Raising a lower bound with dressed operators: one B–H σ bond and two empty orbitals of [H₂B···H···CH₂CH₃]⁺ with H1 1.86 Å from B and 1.13 Å from C5

The reacting complex [H₂B···H···CH₂CH₃]⁺, with H1 1.86 Å from B and 1.13 Å from C5, in a straight line. Bond lengths in Å: B–H3 1.16. We keep 2 electrons in 4 atom-centred combinations of RHF/6-31G* orbitals, and freeze the other 22. They are 1 = sp(B→H3), 2 = s(H3), 3 = p(B), 4 = sp(B).

Let a_p and b_p remove an up and a down electron from orbital p, and E_pq = a_p†a_q + b_p†b_q. Then H = Σ h_pq E_pq + ½ Σ (pq|rs) (E_pq E_rs − δ_qr E_ps) is defined by these rounded integrals, with h_pq = h_qp and (pq|rs) = (qp|rs) = (rs|pq). Any others are set to zero. That can drop small repulsion integrals, apart from their mean field, which we add to h. With that and the rounding, this H is only a model of the active space. Energies are in millihartree.
h11 = −1134, h22 = −1114, h33 = −984, h44 = −905, h12 = −422, h14 = −49, h24 = 83
(11|11) = 658, (11|22) = 474, (11|33) = 490, (11|44) = 482, (22|22) = 870, (22|33) = 343, (22|44) = 330, (33|33) = 481, (33|44) = 433, (44|44) = 501
(12|12) = 12, (13|13) = 67, (14|14) = 58, (23|23) = 3, (24|24) = 6, (34|34) = 30
(11|12) = 20, (11|14) = 4, (11|24) = −4, (22|12) = 11, (22|14) = −17, (22|24) = −25, (33|14) = −2, (33|24) = 6, (44|12) = −2, (44|14) = 15, (44|24) = 10
(12|14) = −2, (12|24) = −3, (13|23) = 3, (13|34) = 13

E₀ is the lowest energy of this finite-basis H for 2 electrons with total spin 0. ⟨H⟩ is linear in the moments γ_pq = ⟨E_pq⟩ and Γ(pq|rs) = ⟨E_pq E_rs⟩ − δ_qr γ_ps, the spin-free one- and two-electron reduced density matrices (RDMs). As H is real, we can take the state to be real, with γ_pq = γ_qp and Γ(pq|rs) = Γ(rs|pq) = Γ(qp|sr). Minimizing ⟨H⟩ over all values of the moments that meet a chosen set of necessary conditions is a semidefinite program, and gives a lower bound (the variational 2-RDM method, or bootstrap).

Our operators are the excitations E_pq, the triplet excitations M_pq = √6 b_p†a_q, the singlet pairs S_pq = b_q a_p + b_p a_q, the triplet pairs T_pq = √6 a_q a_p, the hole pairs S† and T†, and c_p = √2 a_p and c†. The square roots only clear fractions. Averaging a state over all directions of its spin leaves γ and Γ unchanged, so we always do so, for trial states too. Then γ and Γ determine the averages of our operators' products. Normal ordering gives
⟨M_pq†M_rs⟩ = 3δ_pr γ_qs − Γ(qp|rs) − 2Γ(qs|rp)
⟨S_pq†S_rs⟩ = Γ(pr|qs) + Γ(ps|qr)
⟨T_pq†T_rs⟩ = Γ(pr|qs) − Γ(ps|qr)
⟨c_p†c_q⟩ = γ_pq

The N-representability conditions that we impose are:
- Sum rules, two for the number of electrons and one for the total spin: Σ γ_pp = 2, Σ_r Γ(pq|rr) = γ_pq and Σ_r Γ(pr|rq) = γ_pq.
- Box bounds: 0 ≤ γ_pp ≤ 2, 0 ≤ Γ(pp|qq) ≤ 4, and any other γ is within ±1 and Γ within ±2.
- ⟨A†A⟩ ≥ 0 for each single operator A above.
- The square O†O has ⟨O†O⟩ ≥ 0 for every real combination O of the operators in a chosen basis, so that their moment matrix ⟨A†B⟩ is positive semidefinite. It has a block for each type of operator, and the constant 1 counts as type E. Complete blocks give the P (S, T), Q (S†, T†) and G (E, M) conditions. With only two electrons, P alone would already be exact.

This H is small enough to diagonalize, so we do that first. To make a trial state, we take the main kets of the exact lowest state, and optimize and round their amplitudes. This trial state, which we don't normalize, gives an upper bound. In its kets, pq creates the singlet pair a_p†b_q† + a_q†b_p†, and pp creates a_p†b_p†.
ψ = 200|12⟩ + 190|11⟩ + 148|22⟩ − 14|33⟩ − 11|44⟩ + 6|24⟩ − 4|14⟩
Its energy is U ≈ −2451.985, and its correlation energy, counted from the determinant of its most occupied natural orbitals, is 15.7. The orbitals hold 1.10, 0.89, 0.00 and 0.00 electrons, each rounded separately. By the gap we mean U minus the lower bound, and by a gain or loss a rise or fall of the lower bound. We also solve with complete blocks beforehand, and use that bound and E₀ to judge our progress and decide when to stop.

We start with these operators in the basis:
Complete blocks: S†, T†
The bound is then −2825.

The solver's cost grows with the size of the moment matrix, so here we add dressed operators: fixed combinations of up to 7 terms, each of which takes only one row. To find candidates, we take the matrix that each block would have if it were complete, as 1 − θ times its value at the minimizer plus θ times its value in ψ. We search it for small submatrices with a negative eigenvalue, and round the lowest eigenvectors of the most promising. There are three ways to use each: imposing only its own square, adding it to the basis as one operator, so that it can mix with the others in its block, and adding each of its terms separately. Each way includes the one before. At each step we try each candidate as one operator, and keep the one that gains most. Afterwards we compare the three ways for the winner and a random sample of the others. Choices are made before rounding, and ties or very near ties are broken arbitrarily. Gains, losses and computed bounds follow from the rounded gaps, so a very small gain or loss shows as zero. Moments, matrix entries, weights and other diagnostics are each rounded from unrounded values, so they can disagree in the last digits, or show as zero when small. Numbers are computed in floating point unless they are called proved. Proved bounds are rounded outwards, and the windows between them come from the printed numbers, as do percentages. By the minimizer we mean the optimal moments, taken near their analytic centre if they aren't unique.

The dual solution is a certificate: it writes ⟨H⟩ as the bound plus nonnegative terms, such as weighted squares. A term's slack is its value in ψ, so the slacks add up to the gap and show where the bound, or ψ, falls short. In a tight certificate, an operator's square can therefore have a large weight only if the operator nearly annihilates ψ. A certificate's split into squares isn't unique, so squares that we quote in different places can come from different splits. If a square averages to −v at the minimizer, forcing it up to zero should raise the bound by about kv²/2, where k is its stiffness. A new operator often gains more than that, since it allows other squares too. One extra solve gives the stiffness of every square: 1/k = gᵀ(∇²Φ)⁻¹g, where g is the gradient of that average with respect to the independent moments, and Φ = −μ Σ log det is the interior-point solver's barrier, summed over the blocks and scalar inequalities, at the central path's point with μ = gap/200.

Step 1. The gap is 373. We try 16 candidates, and show 5.
Slack in each block or other part of the certificate, leaving out any that rounds to zero: box bounds 30, single operators 34, S† 184, T† 125.
The off-diagonal moments that lower the minimizer's energy most, relative to ψ, are γ24 = −0.93 (0.00 in ψ; coefficient 166 in ⟨H⟩, counting every term with this moment), Γ(14|14) = −1.50 (−0.03 in ψ; coefficient 58 in ⟨H⟩) and Γ(13|13) = −1.12 (−0.04 in ψ; coefficient 67 in ⟨H⟩).
The minimizer has γ24 = −0.93 (0.00 in ψ; coefficient 166 in ⟨H⟩), γ11 = 0.48, γ12 = 0.98, γ14 = 0.18, γ22 = 0.85 and γ44 = 0.15. For O = c2 + c4 − 0.8 c1,
⟨O†O⟩ = γ22 + γ44 + 0.64γ11 + 2γ24 − 1.6γ12 − 1.6γ14 = 0.85 + 0.15 + 0.31 − 1.86 − 1.57 − 0.29 = −2.41, against 0.03 in ψ.
θ | O | ⟨O†O⟩ | in ψ | k | kv²/2 | gain from its square | as one operator | as separate terms
0.7 | E22 − 0.9 E14 − 0.8 E21 − 0.6 E41 | −11 | 0.4 | 2.3 | 139 | 77 | 77 | 186
0.7 | M41 − M42 − 0.8 M12 + 0.7 M11 − 0.7 M44 | −29 | 0.1 | 0.21 | 88 | 42 | 42 | 129
0 | S11 + 0.9 S44 − 0.8 S12 + 0.7 S24 + 0.6 S22 | −14 | 0.4 | 1.2 | 118 | 46 | 46 | 178
0 | c2 + c4 − 0.8 c1 | −2.4 | 0.03 | 300 | 864 | 118 | 118 | 205
0 | c4 + 0.7 c2 | −0.73 | 0.44 | 260 | 69 | 43 | 43 | 44
We keep c2 + c4 − 0.8 c1. The operator c1 − 1.1 c2 takes an electron from the antibonding combination of sp(B→H3) and s(H3), φ1 − 1.1φ2 (where φ_p is orbital p), which holds only 0.016 electrons. So its square averages to only 0.035 in ψ, against 1.1 for c1 alone.

Step 2. The gap is 254.6. We try 18 candidates, and show 6.
Terms with most slack, taking at most one from each block: the square of S11† + 0.68 S33† + 0.52 S44† + 0.3 S14† + … with weight 23 has 88; the square of S22 with weight 56 has 36.
The minimizer has Γ(23|43) = 1.19 (0.00 in ψ; coefficient 0 in ⟨H⟩) and Γ(13|43) = −0.95 (0.00 in ψ; coefficient 26 in ⟨H⟩). For A = M43, B = M31 and C = M32,
⟨A†A⟩ = 3γ33 − 2Γ(33|44) − Γ(34|43) = 0.37
⟨A†B⟩ = −3Γ(13|43) = 2.86, ⟨B†B⟩ = 3γ11 − 2Γ(11|33) − Γ(13|31) = 1.30
⟨A†C⟩ = −3Γ(23|43) = −3.56, ⟨B†C⟩ = 3γ12 − 2Γ(12|33) − Γ(13|32) = 3.75, ⟨C†C⟩ = 3γ22 − 2Γ(22|33) − Γ(23|32) = 2.38
So O = A − 0.9B + 0.9C has ⟨O†O⟩ = −14, against 0.1 in ψ.
θ | O | ⟨O†O⟩ | in ψ | k | kv²/2 | gain from its square | as one operator | as separate terms
0 | E21 − 0.9 E22 + 0.8 E41 | −5.7 | 0.79 | 3.5 | 57 | 29.1 | 29.1 | 129.4
0 | M31 − 0.9 M32 − 0.8 M13 − 0.6 M43 | −20 | 0.2 | 0.84 | 168 | 33.7 | 33.7 | 63.7
0 | M43 − 0.9 M31 + 0.9 M32 | −14 | 0.1 | 1.3 | 127 | 33.5 | 33.5 | 57.2
0 | S33 + 0.8 S11 − 0.5 S12 | −6.5 | 0.04 | 5.6 | 118 | 24.1 | 24.1 | 26.4
0.7 | S22 − 0.8 S12 | −3.5 | <0.01 | 12 | 74 | 90.6 | 90.6 | 110.6
0 | T12 − T14 + 0.7 T24 | −4.6 | 0 | 1.5 | 16 | 6.6 | 6.6 | 8.1
We keep S22 − 0.8 S12. The operator S12 − 1.1 S22 takes an electron from the antibonding combination of sp(B→H3) and s(H3), φ1 − 1.1φ2, which holds only 0.016 electrons. So its square averages to only 0.040 in ψ, against 1.2 for S12 alone.

Step 3. The gap is 164.0. We try 19 candidates, and show 5.
Slack by part: box bounds 16, single operators 21, S† 114, T† 12, c 1.
Off the diagonal, the energy is lowered most by Γ(14|14) = −0.66 (−0.03 in ψ; coefficient 58 in ⟨H⟩), Γ(13|13) = −0.43 (−0.04 in ψ; coefficient 67 in ⟨H⟩) and Γ(13|43) = −0.95 (0.00 in ψ; coefficient 26 in ⟨H⟩).
The minimizer has γ11 = 0.74 (1.10 in ψ), γ14 = −0.23 (0.01 in ψ; coefficient −98 in ⟨H⟩), γ22 = 0.74 (0.89 in ψ), γ12 = 1.00, γ24 = 0.01 and γ44 = 0. For O = c1 − 0.9 c2 + 0.7 c4,
⟨O†O⟩ = γ11 + 0.81γ22 + 0.49γ44 − 1.8γ12 + 1.4γ14 − 1.26γ24 = 0.74 + 0.60 + 0.00 − 1.80 − 0.32 − 0.01 = −0.79, against 0.078 in ψ.
θ | O | ⟨O†O⟩ | in ψ | k | kv²/2 | gain from its square | as one operator | as separate terms
0 | S22 + S44 | −3.8 | 0.54 | 6.6 | 48 | 11.7 | 13.4 | 32.5
0.7 | S44 − 0.7 S12 + 0.6 S22 + 0.4 S11 | −6.5 | 0.01 | 2.5 | 53 | 13.1 | 17.3 | 59.6
0 | c1 − c2 | −0.52 | 0.042 | 200 | 27 | 39.7 | 40.5 | 42.1
0 | c1 − 0.9 c2 + 0.7 c4 | −0.79 | 0.078 | 90 | 28 | 26.4 | 41.4 | 42.1
0.7 | c1 − c2 + 0.7 c4 | −0.85 | 0.053 | 83 | 30 | 31.8 | 42.0 | 42.1
We keep c1 − c2 + 0.7 c4. The operator c2 − 0.9 c1 takes an electron from the antibonding combination of s(H3) and sp(B→H3), φ2 − 0.9φ1, which holds only 0.016 electrons. So its square averages to only 0.028 in ψ, against 0.89 for c2 alone.

Step 4. The gap is 122.0. We try 12 candidates, and show 6.
Slack by part: S 1, S† 114, T† 3, c 4.
Terms with most slack: the square of S11† + 0.58 S33† + 0.51 S44† + 0.28 S14† + … with weight 29 has 84.
Off the diagonal, the energy is lowered most by Γ(34|34) = −1.32 (0.00 in ψ; coefficient 30 in ⟨H⟩), Γ(13|43) = −0.95 (0.00 in ψ; coefficient 26 in ⟨H⟩) and Γ(14|14) = −0.34 (−0.03 in ψ; coefficient 58 in ⟨H⟩).
The minimizer has γ11 = 1.056 (1.10 in ψ), γ24 = −0.0046 (0.000 in ψ; coefficient 166 in ⟨H⟩), γ22 = 0.880 (0.895 in ψ), γ12 = 0.9635, γ14 = −0.0011 and γ44 = 0. For O = c4 + 0.65 c2 − 0.6 c1,
⟨O†O⟩ = γ44 + 0.4225γ22 + 0.36γ11 + 1.3γ24 − 1.2γ14 − 0.78γ12 = 0.0000 + 0.3718 + 0.3802 − 0.0060 + 0.0013 − 0.7515 = −0.0042, against 0.0070 in ψ.
θ | O | ⟨O†O⟩ | in ψ | k | kv²/2 | gain from its square | as one operator | as separate terms
0 | E34 + E43 − 0.9 E23 | −6.1 | 0.01 | 1.8 | 33 | 17.4 | 17.4 | 25.9
0 | E13 + E34 | −1.8 | 0.01 | 68 | 110 | 22.3 | 22.3 | 23.2
0 | M34 − M43 | −7.7 | 0.03 | 0.31 | 9.2 | 6.2 | 6.2 | 6.4
0 | S44 + 0.6 S33 + 0.5 S22 − 0.4 S12 | −5.9 | 0.02 | 4.3 | 75 | 26.9 | 29.4 | 38.1
0 | S33 + S44 | −5.2 | 0.02 | 0.70 | 9.5 | 6.2 | 33.4 | 34.6
0 | c4 + 0.65 c2 − 0.6 c1 | −0.0042 | 0.0070 | 2400 | <0.1 | 0.0 | 0.1 | 0.1
We keep S33 + S44. Since S44 takes an electron from the nearly empty sp(B), it nearly annihilates ψ, and its square averages to only 0.0035 there.

Step 5. The gap is 88.6. We try 11 candidates, and show 6.
Terms with most slack: the square of S11† + 0.4 S33† + 0.38 S12† + 0.37 S14† + … with weight 46 has 43.
Off the diagonal, the energy is lowered most by Γ(14|14) = −0.52 (−0.03 in ψ; coefficient 58 in ⟨H⟩), Γ(13|43) = −0.96 (0.00 in ψ; coefficient 26 in ⟨H⟩) and Γ(14|22) = 0.67 (0.02 in ψ; coefficient −34 in ⟨H⟩).
The minimizer has γ11 = 0.969 (1.10 in ψ), γ24 = −0.0186 (0.000 in ψ; coefficient 166 in ⟨H⟩), γ12 = 0.920, γ14 = −0.0138, γ22 = 0.872 and γ44 = 0. For O = c4 + 0.7 c2 − 0.67 c1,
⟨O†O⟩ = γ44 + 0.49γ22 + 0.4489γ11 + 1.4γ24 − 1.34γ14 − 0.938γ12 = 0.0000 + 0.4273 + 0.4350 − 0.0260 + 0.0185 − 0.8630 = −0.0082, against 0.010 in ψ.
θ | O | ⟨O†O⟩ | in ψ | k | kv²/2 | gain from its square | as one operator | as separate terms
0 | E14 − 0.7 E22 + 0.7 E33 + 0.7 E41 + 0.4 E21 | −3.9 | 0.54 | 0.49 | 3.7 | 1.7 | 1.7 | 13.1
0 | E34 + 0.9 E13 | −1.6 | 0.01 | 150 | 192 | 20.8 | 20.8 | 22.2
0 | M34 − 0.9 M13 | −4.8 | 0.02 | 19 | 219 | 20.8 | 20.8 | 22.4
0 | S14 + 0.9 S33 | −3.2 | 0.01 | 48 | 246 | 20.8 | 27.0 | 30.0
0 | T12 − 0.6 T14 + 0.6 T24 | −2.5 | 0 | 3.9 | 12 | 5.3 | 5.3 | 7.9
0 | c4 + 0.7 c2 − 0.67 c1 | −0.0082 | 0.010 | 1900 | 0.1 | 0.2 | 0.3 | 0.3
We keep S14 + 0.9 S33. Since S33 takes an electron from the nearly empty p(B), it nearly annihilates ψ, and its square averages to only 0.0057 there.

Step 6. The gap is 61.6. We try 17 candidates, and show 5.
Off the diagonal, the energy is lowered most by Γ(14|14) = −0.43 (−0.03 in ψ; coefficient 58 in ⟨H⟩), Γ(14|22) = 0.70 (0.02 in ψ; coefficient −34 in ⟨H⟩), Γ(13|13) = −0.36 (−0.04 in ψ; coefficient 67 in ⟨H⟩) and Γ(24|33) = −0.46 (0.00 in ψ; coefficient 12 in ⟨H⟩).
The minimizer has Γ(14|14) = −0.43 (−0.03 in ψ; coefficient 58 in ⟨H⟩) and Γ(14|24) = 0.16 (−0.03 in ψ; coefficient 0 in ⟨H⟩). For A = M14, B = M41 and C = M42,
⟨A†A⟩ = 3γ44 − 2Γ(11|44) − Γ(14|41) = 0
⟨A†B⟩ = −3Γ(14|14) = 1.29, ⟨B†B⟩ = 3γ11 − 2Γ(11|44) − Γ(14|41) = 2.97
⟨A†C⟩ = −3Γ(14|24) = −0.48, ⟨B†C⟩ = 3γ12 − 2Γ(12|44) − Γ(14|42) = 3.13, ⟨C†C⟩ = 3γ22 − 2Γ(22|44) − Γ(24|42) = 2.52
So O = A − 0.8B + 0.8C has ⟨O†O⟩ = −3.3, against 0.09 in ψ.
θ | O | ⟨O†O⟩ | in ψ | k | kv²/2 | gain from its square | as one operator | as separate terms
0.7 | E14 + 0.8 E33 + 0.3 E41 | −1.4 | 0.09 | 2.3 | 2.3 | 1.3 | 1.3 | 9.7
0 | M14 − 0.8 M41 + 0.8 M42 | −3.3 | 0.09 | 0.51 | 2.8 | 1.8 | 1.8 | 7.1
0 | S11 + 0.9 S44 − 0.5 S12 + 0.5 S33 | −2.9 | 0.15 | 5.0 | 21 | 20.0 | 22.3 | 54.5
0 | S11 + S44 − 0.6 S12 | −2.6 | 0.10 | 1.4 | 4.7 | 4.4 | 19.8 | 54.5
0.7 | S11 + S44 − 0.7 S12 + 0.5 S33 | −3.3 | 0.03 | 2.8 | 15 | 16.6 | 22.9 | 54.5
We keep S11 + S44 − 0.7 S12 + 0.5 S33. The operator S12 − 0.9 S11 takes an electron from the antibonding combination of s(H3) and sp(B→H3), φ2 − 0.9φ1, which holds only 0.016 electrons. So its square averages to only 0.024 in ψ, against 1.2 for S12 alone.

Step 7. The gap is 38.7. We try 14 candidates, and show 4.
Terms with most slack: the square of S11† + 0.86 S12† + 0.68 S22† + 0.14 S33† + … with weight 50 has 18; the square of c2 − 0.88 c1 + 0.3 c4 with weight 180 has 4.5.
Off the diagonal, the energy is lowered most by Γ(14|22) = 0.75 (0.02 in ψ; coefficient −34 in ⟨H⟩), Γ(13|13) = −0.24 (−0.04 in ψ; coefficient 67 in ⟨H⟩), Γ(24|44) = −0.35 (0.00 in ψ; coefficient 20 in ⟨H⟩) and γ14 = 0.07 (0.01 in ψ; coefficient −98 in ⟨H⟩).
The minimizer has Γ(23|34) = 0.99 (0.00 in ψ; coefficient 0 in ⟨H⟩), Γ(22|33) = 0, Γ(23|32) = 0, Γ(24|33) = 0.14, Γ(33|44) = 0 and Γ(34|43) = 0. For O = T23 − T34,
⟨O†O⟩ = [Γ(22|33) − Γ(23|32)] + [Γ(33|44) − Γ(34|43)] − 2[Γ(23|34) − Γ(24|33)] = 0.00 + 0.00 − 1.70 = −1.70, against 0 in ψ.
θ | O | ⟨O†O⟩ | in ψ | k | kv²/2 | gain from its square | as one operator | as separate terms
0.7 | E14 + 0.9 E33 − 0.8 E22 + 0.7 E41 + 0.6 E21 − 0.6 E42 | −4.8 | 0.06 | 0.55 | 6.3 | 4.9 | 4.9 | 17.4
0 | S23 − S34 | −2.3 | 0 | 4.1 | 11 | 5.6 | 5.6 | 5.6
0 | S22 − 0.4 S12 | −0.24 | 0.13 | 760 | 22 | 6.9 | 13.5 | 13.5
0 | T23 − T34 | −1.7 | 0 | 11 | 16 | 5.5 | 5.5 | 5.5
We keep S22 − 0.4 S12. The operator S22 − 0.9 S12 takes an electron from the antibonding combination of s(H3) and sp(B→H3), φ2 − 0.9φ1, which holds only 0.016 electrons. So its square averages to only 0.030 in ψ, against 0.63 for S22 alone.

Step 8. The gap is 25.16. We try 14 candidates, and show 5.
Slack by part: box bounds 0.1, single operators 0.2, S 1.8, S† 15.8, T† 4.0, c 3.3.
Terms with most slack: the square of S11† − 0.41 S22† + 0.2 S12† + 0.2 S33† + … with weight 29 has 8; the square of T13† + 0.94 T23† − 0.29 T34† with weight 5.8 has 3.4.
The minimizer has Γ(14|22) = 0.59 (0.02 in ψ; coefficient −34 in ⟨H⟩) and Γ(12|41) = −0.42 (−0.01 in ψ; coefficient −4 in ⟨H⟩). For A = T12, B = T14 and C = T24,
⟨A†A⟩ = Γ(11|22) − Γ(12|21) = 0
⟨A†B⟩ = Γ(11|24) − Γ(12|41) = 0.68, ⟨B†B⟩ = Γ(11|44) − Γ(14|41) = 0
⟨A†C⟩ = Γ(12|24) − Γ(14|22) = −0.70, ⟨B†C⟩ = Γ(12|44) − Γ(14|42) = −0.25, ⟨C†C⟩ = Γ(22|44) − Γ(24|42) = 0
So O = A − 0.6B + 0.6C has ⟨O†O⟩ = −1.5, against 0 in ψ.
θ | O | ⟨O†O⟩ | in ψ | k | kv²/2 | gain from its square | as one operator | as separate terms
0 | E23 − E43 | −1.3 | 0.01 | 7.8 | 6.6 | 5.28 | 5.28 | 5.28
0.7 | E14 + 0.9 E33 − 0.7 E22 + 0.6 E21 + 0.6 E41 − 0.5 E42 | −3.5 | 0.04 | 0.84 | 5.1 | 3.99 | 3.99 | 11.48
0 | S23 − S34 | −1.6 | 0 | 3.4 | 4.4 | 3.05 | 3.05 | 3.05
0 | T12 − T14 | −1.4 | 0 | 12 | 12 | 4.28 | 4.28 | 4.28
0 | T12 − 0.6 T14 + 0.6 T24 | −1.5 | 0 | 7.0 | 7.9 | 3.37 | 3.37 | 4.64
We keep E23 − E43.

Step 9. The gap is 19.88. We try 17 candidates, and show 5.
The minimizer has Γ(13|13) = −0.28 (−0.04 in ψ; coefficient 67 in ⟨H⟩), Γ(11|11) = 0.41, Γ(12|12) = 0.36, Γ(22|22) = 0.26, Γ(23|23) = 0.00 and Γ(33|33) = 0.07. For O = S33 + 0.9 S11 − 0.7 S22,
⟨O†O⟩ = 2Γ(33|33) + 1.62Γ(11|11) + 0.98Γ(22|22) + 3.6Γ(13|13) − 2.8Γ(23|23) − 2.52Γ(12|12) = 0.14 + 0.66 + 0.25 − 1.01 + 0.00 − 0.91 = −0.87, against 0.082 in ψ.
θ | O | ⟨O†O⟩ | in ψ | k | kv²/2 | gain from its square | as one operator | as separate terms
0 | M21 − 0.9 M22 − 0.8 M24 − 0.7 M42 + 0.6 M41 | −2.2 | 0.05 | 0.31 | 0.75 | 0.69 | 0.69 | 8.06
0.7 | M21 − M22 − 0.9 M24 + 0.6 M41 − 0.6 M42 | −2.3 | 0.05 | 0.26 | 0.69 | 0.64 | 0.64 | 8.06
0 | M21 − 0.8 M22 | −0.22 | 0.042 | 190 | 4.6 | 4.98 | 4.98 | 6.20
0 | S24 − 0.9 S22 + 0.5 S11 | −0.83 | 0.030 | 12 | 4.1 | 4.32 | 11.56 | 17.70
0 | S33 + 0.9 S11 − 0.7 S22 | −0.87 | 0.082 | 19 | 7.2 | 8.48 | 15.56 | 15.56
We keep S33 + 0.9 S11 − 0.7 S22. To see why S22 and S11 go together, note that S22|22⟩ = S11|11⟩. These kets have amplitudes 148 and 190 in ψ, so they cancel in S22 − 0.78 S11. Its square averages to less than 0.0001 in ψ, against 0.63 for S22 alone.

Step 10. The gap is 4.32. We try 16 candidates, and show 6.
Slack by part: box bounds 0.02, single operators 0.02, E 0.04, S 0.28, S† 2.40, T† 0.17, c 1.39.
The minimizer has Γ(24|33) = −0.36 (0.00 in ψ; coefficient 12 in ⟨H⟩). For A = M23, B = M43 and C = M34,
⟨A†A⟩ = 3γ33 − 2Γ(22|33) − Γ(23|32) = 0.03
⟨A†B⟩ = −Γ(23|34) − 2Γ(24|33) = 0.70, ⟨B†B⟩ = 3γ33 − 2Γ(33|44) − Γ(34|43) = 0.03
⟨A†C⟩ = −3Γ(23|43) = 0.38, ⟨B†C⟩ = −3Γ(34|34) = −0.01, ⟨C†C⟩ = 3γ44 − 2Γ(33|44) − Γ(34|43) = 0.01
So O = A − 0.9B − 0.5C has ⟨O†O⟩ = −1.6, against 0.01 in ψ.
θ | O | ⟨O†O⟩ | in ψ | k | kv²/2 | gain from its square | as one operator | as separate terms
0 | E24 + 0.8 E33 − 0.5 E22 + 0.4 E21 + 0.3 E42 | −1.1 | 0.08 | 2.2 | 1.3 | 0.86 | 0.86 | 1.02
0 | M14 + M33 − 0.7 M22 + 0.7 M41 − 0.7 M42 + 0.6 M21 | −4.9 | 0.13 | 0.13 | 1.6 | 1.06 | 1.06 | 1.48
0 | M23 − 0.9 M43 − 0.5 M34 | −1.6 | 0.01 | 1.3 | 1.7 | 1.10 | 1.10 | 1.10
0 | S24 + 0.6 S12 − 0.5 S22 + 0.5 S33 − 0.4 S11 | −1.0 | 0.03 | 4.6 | 2.3 | 1.20 | 2.14 | 2.14
0 | S13 − S34 | −0.56 | 0 | 9.1 | 1.4 | 1.01 | 1.01 | 1.01
0 | c4 − 0.5 c1 + 0.5 c2 | −0.015 | 0.0063 | 7000 | 0.79 | 0.89 | 1.15 | 1.15
We keep S24 + 0.6 S12 − 0.5 S22 + 0.5 S33 − 0.4 S11. Note that S11|11⟩ = S12|12⟩. These kets have amplitudes 190 and 200 in ψ, so they cancel in S11 − 0.95 S12. Its square averages to 0 in ψ, against 1.0 for S11 alone.

Step 11. The gap is 2.184. We try 13 candidates, and show 4.
Terms with most slack: the square of c4 + 0.91 c2 − 0.72 c1 with weight 47 has 1.2; the square of S12† + S22† − 0.47 S14† − 0.45 S24† + … with weight 54 has 0.5.
Off the diagonal, the energy is lowered most by γ14 = 0.029 (0.007 in ψ; coefficient −98 in ⟨H⟩), Γ(14|22) = 0.06 (0.02 in ψ; coefficient −34 in ⟨H⟩) and Γ(13|13) = −0.051 (−0.038 in ψ; coefficient 67 in ⟨H⟩).
The minimizer has Γ(13|34) = 0.05 (0.00 in ψ; coefficient 26 in ⟨H⟩) and Γ(24|33) = −0.030 (0.000 in ψ; coefficient 12 in ⟨H⟩). For A = S34, B = S23 and C = S13,
⟨A†A⟩ = Γ(33|44) + Γ(34|43) = 0
⟨A†B⟩ = Γ(23|34) + Γ(24|33) = −0.021, ⟨B†B⟩ = Γ(22|33) + Γ(23|32) = 0
⟨A†C⟩ = Γ(13|34) + Γ(14|33) = 0.019, ⟨B†C⟩ = Γ(12|33) + Γ(13|32) = 0.005, ⟨C†C⟩ = Γ(11|33) + Γ(13|31) = 0
So O = A + 0.8B − 0.7C has ⟨O†O⟩ = −0.066, against 0 in ψ.
θ | O | ⟨O†O⟩ | in ψ | k | kv²/2 | gain from its square | as one operator | as separate terms
0 | E13 − 0.9 E43 + 0.6 E23 | −0.11 | 0.006 | 11 | 0.067 | 0.041 | 0.126 | 0.419
0 | M33 + 0.9 M14 | −0.12 | 0.006 | 28 | 0.20 | 0.450 | 0.450 | 0.485
0 | S34 + 0.8 S23 − 0.7 S13 | −0.066 | 0 | 1000 | 2.2 | 2.000 | 2.000 | 2.089
0.7 | c4 + 0.36 c2 − 0.33 c1 | −0.010 | 0.0019 | 40000 | 2.0 | 1.249 | 1.446 | 1.446
We keep S34 + 0.8 S23 − 0.7 S13.

With 11 dressed operators, the bound is −2452.169 and the gap is 0.184. We stop here, because the gap meets our target of 0.258. We did try 14 more candidates, which would have gained up to 0.089, but we leave them out. The operators' squares alone would leave a gap of 52.3, and their separate terms (15 operators) would leave 0.095.
For comparison, a greedy search with up to 11 plain operators picks these, with the gap after each: E21 and E22 → 229.8; E24 → 189.5; E33 → 158.1; c1, c2 and c4 → 120.4; E41 → 104.4; E13, E34 and E43 → 81.3.

Completing every block, which gives all of P, Q and G, would leave a gap of 0.006. Adding the T1 and T2 conditions as well, ⟨O†O + OO†⟩ ≥ 0 for every cubic O, would leave 0.006.

The sum-of-squares certificate for the conditions that we chose, rounded to rational numbers and verified in exact arithmetic, proves E₀ ≥ −2452.170. These are some of its main squares:
weight | operator | slack
168 | S14 + 0.43 S22 − 0.43 S44 − 0.29 S24 + … | 0.0003
155 | S12† + 0.6 S11† + 0.58 S22† − 0.1 S24† + … | 0.092
126 | S12 + 0.82 S14 − 0.63 S22 − 0.54 S11 + … | 0.0005
123 | S22 − 0.5 S11 + 0.46 S44 − 0.25 S12 + … | 0.003
102 | S24 − 0.64 S11 + 0.36 S12 + 0.3 S22 + … | 0.0001
65 | S24 + 0.81 S11 + 0.76 S14 − 0.69 S12 + … | 0.001

With the trial state, we have proved −2452.170 ≤ E₀ ≤ −2451.985, a window of 0.185, or 1.2% of ψ's correlation energy. Our earlier diagonalization gave E₀ ≈ −2451.992, so the lower bound is off by 0.178 and the upper by 0.007.